Dicke model of 20 + 5 + 2 qubits with a diamagnetic term

Qubits with Pauli matrices X, Y, Z form groups of N = 20, 5 and 2, and Σₛ sums over group s. They couple to an untruncated mode through q = a + a† and yₛ = ΣₛXᵢ/√Nₛ. In units of a's quantum,
H = a†a + 0.25Σ₁Zᵢ + 0.75Σ₂Zᵢ + Σ₃Zᵢ + 0.1q² + 0.4qy₁ + 0.5qy₂ + 0.6qy₃.
Enclose the ground energy E over all spin sectors, and ⟨q²⟩.

Bounds are rounded outwards (lower ones down, upper ones up), and product states' energies are rounded up. Gaps come from the printed numbers.

With |A|² = A†A, a†a = |a − a†|²/4 + q²/4 − 1/2, so the commuting coordinates x = (q, y₁, y₂, y₃) have the potential xᵀKx/4, with K = [1.4, 0.8, 1, 1.2; 0.8, 0, 0, 0; 1, 0, 0, 0; 1.2, 0, 0, 0]. The qubits' splittings are Δ = 0.5, 1.5, 2. If each group were an oscillator (Holstein–Primakoff), the squared frequencies would be the eigenvalues of diag(1, 0.5, 1.5, 2)(K + diag(0, 0.5, 1.5, 2)), so z⁴ − 7.9z³ + 14.9625z² − 1.4625z − 2.85 = 0 and z ≈ −0.360, 0.591, 2.69, 4.97. A negative root means that ⟨X⟩ = 0 is unstable at large N, so there is no estimate. A product state with ⟨X⟩ = 0.851, 0.804, 0.887, and each mode in its best Gaussian state, gives E ≤ −12.8828. Ritz's method on 1638 permutation-symmetric states about it gives E ≤ −12.9397, a gain of C ≈ 0.0569.

From below, subtract |A|²/4 for one operator A on each mode and each qubit, as if the ground state were a Gaussian in x.
For a: A = (a − a†) + 1.072q + 0.804y₁ + 0.548y₂ + 0.631y₃. Its commutator leaves (1.072 − 1)/2 = 0.036.
For a qubit of group 1: A = −icY + 0.976(X − y₁/√20) + (0.236q + 0.412y₁ − 0.138y₂ − 0.149y₃)/√20. Its own X has the weight 0.976 + (0.412 − 0.976)/20 = 0.9478, so c = 0.5/0.9478 ≈ 0.52754 makes the commutator supply 0.25Z. In the sum over the group, Σ(X − y/√N)² = N − y² and its cross terms cancel, so the group costs 20(c² + 0.976²)/4 ≤ 6.1544.
For a qubit of group 2: A = −icY + 1.591(X − y₂/√5) + (0.319q − 0.274y₁ + 1.483y₂ − 0.118y₃)/√5. Its own X has the weight 1.591 + (1.483 − 1.591)/5 = 1.5694, so c = 1.5/1.5694 ≈ 0.95578, and the cost is 5(c² + 1.591²)/4 ≤ 4.306.
For a qubit of group 3: A = −icY + 2.087(X − y₃/√2) + (0.3q − 0.241y₁ − 0.096y₂ + 1.978y₃)/√2. Its own X has the weight 2.087 + (1.978 − 2.087)/2 = 2.0325, so c = 2/2.0325 ≈ 0.98401, and the cost is 2(c² + 2.087²)/4 ≤ 2.662.
Let W's rows be the linear forms in x that end each A. What is left of K is
K + diag(0, 0.976², 1.591², 2.087²) − WᵀW = [0.003359, 0.000586, 0.000835, 0.002974; 0.000586, 0.003259, −0.00053, −0.00157; 0.000835, −0.00053, 0.003428, −0.001468; 0.002974, −0.00157, −0.001468, 0.008799].
That is positive semidefinite, with the nonzero pivots 0.0034, 0.0032, 0.0031, 0.0025, so E ≥ 0.036 − 6.1544 − 4.306 − 2.662 = −13.0864.

With more digits, and with parts of W left out:
restriction | lower bound | gap/C | time
no x in the mode's A (adiabatic) | −13.475 | 9.4 | 20 ms
W diagonal | −14.863 | 34 | 20 ms
no q in the qubits' A | −13.157 | 3.8 | 20 ms
no y in the mode's A | −13.463 | 9.2 | 20 ms
no restriction | −13.0738 | 2.4 | 20 ms

Re-optimized squares give H + 0.05q² ≥ −12.2058 and H − 0.05q² ≥ −14.362. Subtracting E ≤ −12.9397 and dividing shows 14.678 ≤ ⟨q²⟩ ≤ 28.446 in the ground state, where a's vacuum has 1.

With one thing changed, and C taken afresh in each row:
change | product state's ⟨X⟩ | its energy | oscillator estimate | E | gap/C
mode–qubit couplings × 0.25 | 0, 0, 0 | −10.658392 | −10.674888 | [−10.674864, −10.674852] | 7.3e-4
× 0.5 | 0, 0, 0 | −10.65839 | −10.73379 | [−10.73314, −10.73279] | 0.0047
× 0.75 | 0.355, 0.302, 0.41 | −10.682 | unstable | [−10.933, −10.909] | 0.11
× 1.5 | 0.973, 0.961, 0.98 | −23.868 | unstable | [−23.971, −23.881] | 6.9
× 2 | 0.991, 0.988, 0.994 | −40.9311 | unstable | [−40.9935, −40.9360] | 12
each N × 4 | 0.851, 0.804, 0.887 | −51.806 | unstable | [−51.995, −51.861] | 2.4
each N × 20 | 0.851, 0.804, 0.887 | −259.398 | unstable | [−259.586, −259.452] | 2.5